Power iteration with two-sided bounds for the Bose–Hubbard model on the complete bipartite graph of 2 + 4 sites

The bonds ⟨ij⟩ are 1–3, 1–4, 1–5, 1–6, 2–3, 2–4, 2–5, 2–6. N bosons have H = −Σ t(bᵢ†bⱼ + bⱼ†bᵢ) + Σ U nᵢ(nᵢ − 1)/2. Enclose the lowest eigenvalue E₀ for
  (a) N = 3; t = 2; U = 1
  (b) N = 3; t = 1; U = −1
  (c) N = 3; t = 1; U = 3

Bounds are rounded outwards (lower ones down, upper ones up). Percentages come from the rounded numbers as printed.

(a) Use the symmetric wavefunction ψ of the N positions, labelled by the sites' occupations. A hop from a site with n bosons then carries a factor n. No off-diagonal element is positive, so by Perron–Frobenius some ground state is nonnegative and has every symmetry. Up to the site permutations (3 4 5 6), (1 2) and (3 4), the amplitudes (with their weights) are ψ₁ on 300000 (2), ψ₂ on 210000 (6), ψ₃ on 201000 (24), ψ₄ on 111000 (24), ψ₅ on 102000 (24), ψ₆ on 101100 (72), ψ₇ on 003000 (4), ψ₈ on 002100 (36), ψ₉ on 001110 (24). The weight w counts the configurations that share an amplitude, times N!/Π nᵢ!. H is symmetric for the squared norm Σ wψ², and ⟨H⟩ = Σ wψ(Hψ)/Σ wψ². On the amplitudes, H acts as
  (Hψ)₁ = 3ψ₁ − 24ψ₃
  (Hψ)₂ = ψ₂ − 8ψ₃ − 16ψ₄
  (Hψ)₃ = −2ψ₁ − 2ψ₂ + ψ₃ − 4ψ₅ − 12ψ₆
  (Hψ)₄ = −4ψ₂ − 4ψ₅ − 12ψ₆
  (Hψ)₅ = −4ψ₃ − 4ψ₄ + ψ₅ − 2ψ₇ − 6ψ₈
  (Hψ)₆ = −4ψ₃ − 4ψ₄ − 4ψ₈ − 4ψ₉
  (Hψ)₇ = −12ψ₅ + 3ψ₇
  (Hψ)₈ = −4ψ₅ − 8ψ₆ + ψ₈
  (Hψ)₉ = −12ψ₆

For any positive ψ, E₀ lies between the least and the greatest ratio Hψ/ψ (Collatz–Wielandt), taken entry by entry. A well-chosen constant minus H amplifies the ground state, at least for the first few steps. Apply 2 − H repeatedly, removing common factors. Each row gives valid bounds, rounded outwards, with the first entry that sets each, and the best are kept:
ψ | Hψ | least ratio | greatest ratio
(1, 1, 1, 1, 1, 1, 1, 1, 1) | (−21, −23, −19, −20, −15, −16, −9, −11, −12) | −23.0000 (ψ₂) | −9.0000 (ψ₇)
(23, 25, 21, 22, 17, 18, 11, 13, 14) | (−435, −495, −359, −384, −255, −280, −171, −199, −216) | −19.8000 (ψ₂) | −15.0000 (ψ₅)
(481, 545, 401, 428, 289, 316, 193, 225, 244) | (−8181, −9511, −6599, −7128, −4763, −5192, −2889, −3459, −3792) | −17.4514 (ψ₂) | −14.9689 (ψ₇)
The last ψ has ⟨H⟩ = −379317396/23095008 ≤ −16.4242.

Hence −17.4514 ≤ E₀ ≤ −16.4242, a gap of 6.3% of the trial energy's depth below the best unsymmetrized configuration (at 0). Numerically (uncertified) E₀ ≈ −16.4430, so the lower bound has 98% of the slack.

(b) Now
  (Hψ)₁ = −3ψ₁ − 12ψ₃
  (Hψ)₂ = −ψ₂ − 4ψ₃ − 8ψ₄
  (Hψ)₃ = −ψ₁ − ψ₂ − ψ₃ − 2ψ₅ − 6ψ₆
  (Hψ)₄ = −2ψ₂ − 2ψ₅ − 6ψ₆
  (Hψ)₅ = −2ψ₃ − 2ψ₄ − ψ₅ − ψ₇ − 3ψ₈
  (Hψ)₆ = −2ψ₃ − 2ψ₄ − 2ψ₈ − 2ψ₉
  (Hψ)₇ = −6ψ₅ − 3ψ₇
  (Hψ)₈ = −2ψ₅ − 4ψ₆ − ψ₈
  (Hψ)₉ = −6ψ₆

Apply −2 − H repeatedly:
ψ | Hψ | least ratio | greatest ratio
(1, 1, 1, 1, 1, 1, 1, 1, 1) | (−15, −13, −11, −10, −9, −8, −9, −7, −6) | −15.0000 (ψ₁) | −6.0000 (ψ₉)
(13, 11, 9, 8, 7, 6, 7, 5, 4) | (−147, −111, −83, −72, −63, −52, −63, −43, −36) | −11.3077 (ψ₁) | −8.6000 (ψ₈)
(121, 89, 65, 56, 49, 40, 49, 33, 28) | (−1143, −797, −613, −516, −439, −364, −441, −291, −240) | −9.4463 (ψ₁) | −8.5714 (ψ₉)
(901, 619, 483, 404, 341, 284, 343, 225, 184) | (−8499, −5783, −4389, −3624, −3133, −2592, −3075, −2043, −1704) | −9.4329 (ψ₁) | −8.9650 (ψ₇)
The last ψ has ⟨H⟩ = −229742604/25142304 ≤ −9.1376.

Hence −9.4329 ≤ E₀ ≤ −9.1376, a gap of 4.8% of the trial energy's depth below the best unsymmetrized configuration (at −3). Numerically E₀ ≈ −9.1396, so the lower bound has over 99% of the slack.

(c) Now
  (Hψ)₁ = 9ψ₁ − 12ψ₃
  (Hψ)₂ = 3ψ₂ − 4ψ₃ − 8ψ₄
  (Hψ)₃ = −ψ₁ − ψ₂ + 3ψ₃ − 2ψ₅ − 6ψ₆
  (Hψ)₄ = −2ψ₂ − 2ψ₅ − 6ψ₆
  (Hψ)₅ = −2ψ₃ − 2ψ₄ + 3ψ₅ − ψ₇ − 3ψ₈
  (Hψ)₆ = −2ψ₃ − 2ψ₄ − 2ψ₈ − 2ψ₉
  (Hψ)₇ = −6ψ₅ + 9ψ₇
  (Hψ)₈ = −2ψ₅ − 4ψ₆ + 3ψ₈
  (Hψ)₉ = −6ψ₆

Apply 6 − H repeatedly:
ψ | Hψ | least ratio | greatest ratio
(1, 1, 1, 1, 1, 1, 1, 1, 1) | (−3, −9, −7, −10, −5, −8, 3, −3, −6) | −10.0000 (ψ₄) | 3.0000 (ψ₇)
(9, 15, 13, 16, 11, 14, 3, 9, 12) | (−75, −135, −91, −136, −55, −100, −39, −51, −84) | −13.0000 (ψ₇) | −5.0000 (ψ₅)
(129, 225, 169, 232, 121, 184, 57, 105, 156) | (−867, −1857, −1193, −1796, −811, −1324, −213, −663, −1104) | −8.2534 (ψ₂) | −3.7368 (ψ₇)
The last ψ has ⟨H⟩ = −44153148/6097248 ≤ −7.2414.

Hence −8.2534 ≤ E₀ ≤ −7.2414, a gap of 14% of the trial energy's depth below the best unsymmetrized configuration (at 0). Numerically E₀ ≈ −7.2717, so the lower bound has 97% of the slack.